Two-electron density-matrix bounds for triplet TiH₂, (6e, 8o)

The model geometry, chosen for the triplet, is C2v, with these bond lengths in Å: each Ti–H 1.75. Angle: H1–Ti–H2 120°. H is the Coulomb Hamiltonian of 6 electrons in the 8 natural orbitals of a ³A₁ CASSCF/cc-pVDZ solution, with 9 inner orbitals (5 a₁, 2 b₁, 2 b₂) kept full. This finite model is defined by its integrals in double precision, and its lower bounds say nothing about the continuum.

Orbitals (C2v labels; main atomic weights; outer means beyond the valence shells):
1 (a₁): σ(Ti–H); H 1s 72%, Ti 4s 21%
2 (b₂): σ(Ti–H); H 1s 83%, Ti 3d 12%
3 (a₁): Ti 3d
4 (a₁): on Ti; Ti 3d 84%, Ti 4s 15%
5 (a₁): σ*(Ti–H); Ti 4s 57%, H 1s 26%
6 (b₂), 7 (b₁), 8 (a₂): outer

The determinant Φ with occupations |22110000⟩ and unpaired spins up lies at −849.5280 hartree. E is H's lowest triplet eigenvalue, in millihartree (mEh) from there, and −E will be called the correlation energy. How closely does each positivity condition bound E, and what does it forbid?

Energy bounds are rounded outwards (lower ones down, upper ones up). The gaps and percentages that follow come from the printed numbers, and are rounded down where marked ≥.

⟨H⟩ is linear in the one- and two-electron density matrices (the moments), so its minimum under conditions that every state obeys is a lower bound, here certified in interval arithmetic. The minimizing moments are called the optimum. With annihilators a, occupations n = a†a and their total N, ⟨B†B⟩ ≥ 0 for any linear combination B of monomials aa (D), a†a† (Q) or a†a (G). For aaa (T1) or a†aa (T2), the three-electron terms cancel in ⟨B†B + BB†⟩ ≥ 0. With S_z = S = 1, the sum rules are ⟨X(N↑ − 4)⟩ = ⟨X(N↓ − 2)⟩ = ⟨XS₊⟩ = 0 for X = 1 or a†a. They fix 6 ↑↑, 8 ↑↓ and 1 ↓↓ electron pairs, and 6, 24 and 15 hole pairs. The 840 distinct moments fill blocks of these sizes.
operators | A₁ | A₂ | B₁ | B₂
D, Q, ΔS_z = 0 | 22 | 12 | 12 | 18
D, Q, ΔS_z = ±1 | 7 | 6 | 6 | 9
G, ΔS_z = 0 | 44 | 24 | 24 | 36
G, ΔS_z = ±1 | 22 | 12 | 12 | 18
T1, ΔS_z = ±1/2 | 58 | 52 | 52 | 62
T1, ΔS_z = ±3/2 | 10 | 15 | 15 | 16
T2, ΔS_z = ±1/2 | 206 | 164 | 164 | 202
T2, ΔS_z = ±3/2 | 58 | 52 | 52 | 62

H couples Φ by V = 125 mEh to a function with occupations |11111100⟩ that lies Δ = 1546 above it, so those two alone reach about Δ/2 − √(V² + Δ²/4) = −10. Full CI (366 ³A₁ functions) gives a state Ψ with the leading weights |22110000⟩ 0.964, |11111100⟩ 0.011, |20112000⟩ 0.0057, |02112000⟩ 0.0037, |11110011⟩ 0.0034, |12111000⟩ 0.0031 and occupations 1.969, 1.964, 1.000, 1.000, 0.034, 0.020, 0.007, 0.007. Ψ proves E ≤ −41.8190 and is numerically exact, so a lower bound's gap to that is its own slack. Among cheaper upper bounds, CISD (71 functions) gives −41.11, CISDT (213 functions) gives −41.23 and CISDTQ (336 functions) gives −41.8190, with excitations counted by orbital occupations.

In the ladder, Pauli caps each spin orbital at one electron. An eigenvalue is the least value of a condition's mean square over B with coefficients of norm 1, and the last column has those below −10⁻⁵ of the next two conditions, at each optimum.
conditions | E ≥ | gap | gap over −E | seconds | eigenvalues
D | −1534 | 1492.181 | 3568% | 1 | Q −2.0, G −6.5
D+Pauli | −945 | 903.181 | 2160% | 1 | Q −1.0, G −2.2
DQ | −67.3 | 25.481 | 61% | 0.8 | G −0.11, T1 −0.049
DG | −42.813 | 0.994 | 2.4% | 0.8 | Q −0.0056, T1 −0.0065
DQG | −42.582 | 0.763 | 1.8% | 1.5 | T1 −0.0015, T2 −0.0039
DQG+T1 | −42.161 | 0.342 | 0.82% | 3.1 | T2 −0.0020
DQG+T2 | −41.8251 | 0.0061 | 0.015% | 15 | –
DQG+T1+T2 | −41.8249 | 0.0059 | 0.014% | 19 | –

D alone lets orbital 2 [σ(Ti–H)] hold 2.94 electrons, and Pauli closes 39% of the D gap.

The D+Pauli optimum violates Q, for example on orbitals 3 [Ti 3d] and 4 [on Ti]. For B = a†₃↑a†₄↑, B†B = (1−n₃↑)(1−n₄↑) = 1 − n₃↑ − n₄↑ + n₃↑n₄↑ has the rounded mean 0.000 in Ψ, but −0.929 in that optimum. In all, Q closes 97% of the D+Pauli gap. Imposing this inequality alone gives E ≥ −858, or 9.9% of the gain from Q. All of Q on these 2 orbitals gives E ≥ −857, or 10% of that gain.

The DQ optimum violates G, for example on orbitals 1, 2 [σ(Ti–H)]. Take B₁ = a†₂↑a₁↓ and B₂ = a†₁↑a₂↓.
rounded mean of | Ψ | DQ
B₁†B₁ = n₁↓(1−n₂↑) = n₁↓ − n₁↓n₂↑ | 0.010 | −0.002
B₂†B₂ = (1−n₁↑)n₂↓ = n₂↓ − n₁↑n₂↓ | 0.007 | −0.002
B₁†B₂ = a†₁↓a₂↑a†₁↑a₂↓ = −a†₁↑a†₁↓a₂↓a₂↑ | −0.008 | −0.016
The last column's −0.002 for B₁ is already impossible, and the cross term makes it worse. For B = B₁ + B₂, ⟨B†B⟩ = −0.002 − 0.002 − 2×0.016 = −0.036, against 0.001 in Ψ. In all, G closes 97% of the DQ gap. Imposing this 2×2 block alone gives E ≥ −65.1, or 8.9% of the gain from G. All of G on these 2 orbitals gives E ≥ −64.5, or 11% of that gain.

The DG optimum violates Q, for example on orbitals 4 [on Ti] and 5 [σ*(Ti–H)]. For B = a†₄↑a†₅↑, B†B = (1−n₄↑)(1−n₅↑) = 1 − n₄↑ − n₅↑ + n₄↑n₅↑ has the mean 0.0002 in Ψ, but −0.0003 in that optimum. In all, Q closes 23% of the DG gap. Imposing this inequality alone gives E ≥ −42.807, or 2.6% of the gain from Q. All of Q on these 2 orbitals gives E ≥ −42.807, or 2.6% of that gain.

The DQG optimum violates T1, for example on orbitals 1 [σ(Ti–H)], 4 [on Ti], 5 [σ*(Ti–H)] and 6 [outer]. Take B₁ = a₆↑a₅↑a₁↑ and B₂ = a₆↑a₅↑a₄↑ (braces are anticommutators).
rounded mean of | Ψ | DQG
{B₁†, B₁} = n₁↑n₅↑n₆↑ + (1−n₁↑)(1−n₅↑)(1−n₆↑) = 1 − n₁↑ − n₅↑ − n₆↑ + n₁↑n₅↑ + n₁↑n₆↑ + n₅↑n₆↑ | 0.0033 | 0.0030
{B₂†, B₂} = n₄↑n₅↑n₆↑ + (1−n₄↑)(1−n₅↑)(1−n₆↑) | 0.0002 | −0.0001
{B₁†, B₂} = [n₅↑n₆↑ − (1−n₅↑)(1−n₆↑)]a†₁↑a₄↑ = −(1 − n₅↑ − n₆↑)a†₁↑a₄↑ | 0.0003 | 0.0009
The last column's −0.0001 for B₂ is already impossible, and the cross term makes it worse. For B = B₁ − 3B₂, ⟨B†B + BB†⟩ = 0.0030 − 9×0.0001 − 6×0.0009 = −0.0033, against 0.0033 in Ψ. In all, T1 closes 55% of the DQG gap. Imposing this 2×2 block alone gains next to nothing. All of T1 on these 4 orbitals gives E ≥ −42.561, or 5.0% of the gain from T1.

The DQG optimum violates T2, for example on orbitals 6, 7, 8 [outer]. Take B₁ = a†₇↑a₇↓a₆↑ and B₂ = a†₈↑a₈↓a₆↑.
rounded mean of | Ψ | DQG
{B₁†, B₁} = n₆↑(1−n₇↑)n₇↓ + (1−n₆↑)n₇↑(1−n₇↓) = n₇↑ − n₆↑n₇↑ + n₆↑n₇↓ − n₇↑n₇↓ | 0.0018 | 0.0014
{B₂†, B₂} = n₆↑(1−n₈↑)n₈↓ + (1−n₆↑)n₈↑(1−n₈↓) | 0.0017 | 0.0007
{B₁†, B₂} = [n₆↑ + (1−n₆↑)]a†₇↓a†₈↑a₈↓a₇↑ = a†₇↓a†₈↑a₈↓a₇↑ | −0.0017 | −0.0016
In the last column the cross term's size exceeds the Cauchy–Schwarz limit √(0.0014×0.0007) = 0.0010. For B = B₁ + B₂, ⟨B†B + BB†⟩ = 0.0014 + 0.0007 − 2×0.0016 = −0.0011, against 0.0001 in Ψ. In all, T2 closes 99.2% of the DQG gap. Imposing this 2×2 block alone gives E ≥ −42.571, or 1.5% of the gain from T2. All of T2 on these 3 orbitals gives E ≥ −42.567, or 2.0% of that gain.

The DQG+T1 optimum violates T2, for example on orbitals 1 [σ(Ti–H)], 5 [σ*(Ti–H)] and 6 [outer]. Take B₁ = a†₁↓a₆↑a₅↑ and B₂ = a†₅↓a₆↑a₅↑.
rounded mean of | Ψ | DQG+T1
{B₁†, B₁} = (1−n₁↓)n₅↑n₆↑ + n₁↓(1−n₅↑)(1−n₆↑) = n₁↓ − n₁↓n₅↑ − n₁↓n₆↑ + n₅↑n₆↑ | 0.9681 | 0.9693
{B₂†, B₂} = n₅↑(1−n₅↓)n₆↑ + (1−n₅↑)n₅↓(1−n₆↑) | 0.0008 | 0.0003
{B₁†, B₂} = −[n₅↑n₆↑ − (1−n₅↑)(1−n₆↑)]a†₅↓a₁↓ = (1 − n₅↑ − n₆↑)a†₅↓a₁↓ | −0.0263 | −0.0277
In the last column the cross term's size exceeds the Cauchy–Schwarz limit √(0.9693×0.0003) = 0.0171. For B = B₁ + 24B₂, ⟨B†B + BB†⟩ = 0.9693 + 576×0.0003 − 48×0.0277 = −0.1875, against 0.1665 in Ψ. In all, T2 closes 98% of the DQG+T1 gap. Imposing this 2×2 block alone gives E ≥ −42.156, or 1.5% of the gain from T2. All of T2 on these 3 orbitals gives E ≥ −42.155, or 1.8% of that gain.

The optima's moments, here and above, are uncertified. In this selection, n with no arrow counts both spins, and S is an orbital's spin.
rounded mean of | Ψ | DQG+T1+T2 | DQG+T1 | DQG | DQ
n₁ | 1.969 | 1.969 | 1.968 | 1.968 | 1.946
n₂ | 1.964 | 1.964 | 1.963 | 1.962 | 1.948
n₃ | 1.000 | 1.000 | 1.000 | 1.000 | 0.996
n₄ | 1.000 | 1.000 | 1.000 | 1.000 | 1.001
n₅ | 0.034 | 0.034 | 0.035 | 0.035 | 0.052
n₆ | 0.020 | 0.020 | 0.020 | 0.020 | 0.025
n₇ | 0.007 | 0.007 | 0.007 | 0.008 | 0.019
n₈ | 0.007 | 0.007 | 0.007 | 0.007 | 0.012
a†₅↑a†₅↓a₂↓a₂↑ | −0.075 | −0.075 | −0.077 | −0.079 | −0.087
a†₅↑a†₅↓a₁↓a₁↑ | −0.060 | −0.060 | −0.059 | −0.059 | −0.081
a†₆↑a†₆↓a₂↓a₂↑ | −0.050 | −0.050 | −0.050 | −0.051 | −0.078
S₃·S₄ | 0.250 | 0.250 | 0.250 | 0.249 | 0.244
S₁·S₂ | −0.011 | −0.011 | −0.009 | −0.008 | −0.008

So −41.8249 ≤ E ≤ −41.8190. CISD provably holds at least 41.11/42.582 ≥ 96.5% of the correlation energy by DQG, and 41.11/41.8249 ≥ 98.2% by DQG+T1+T2.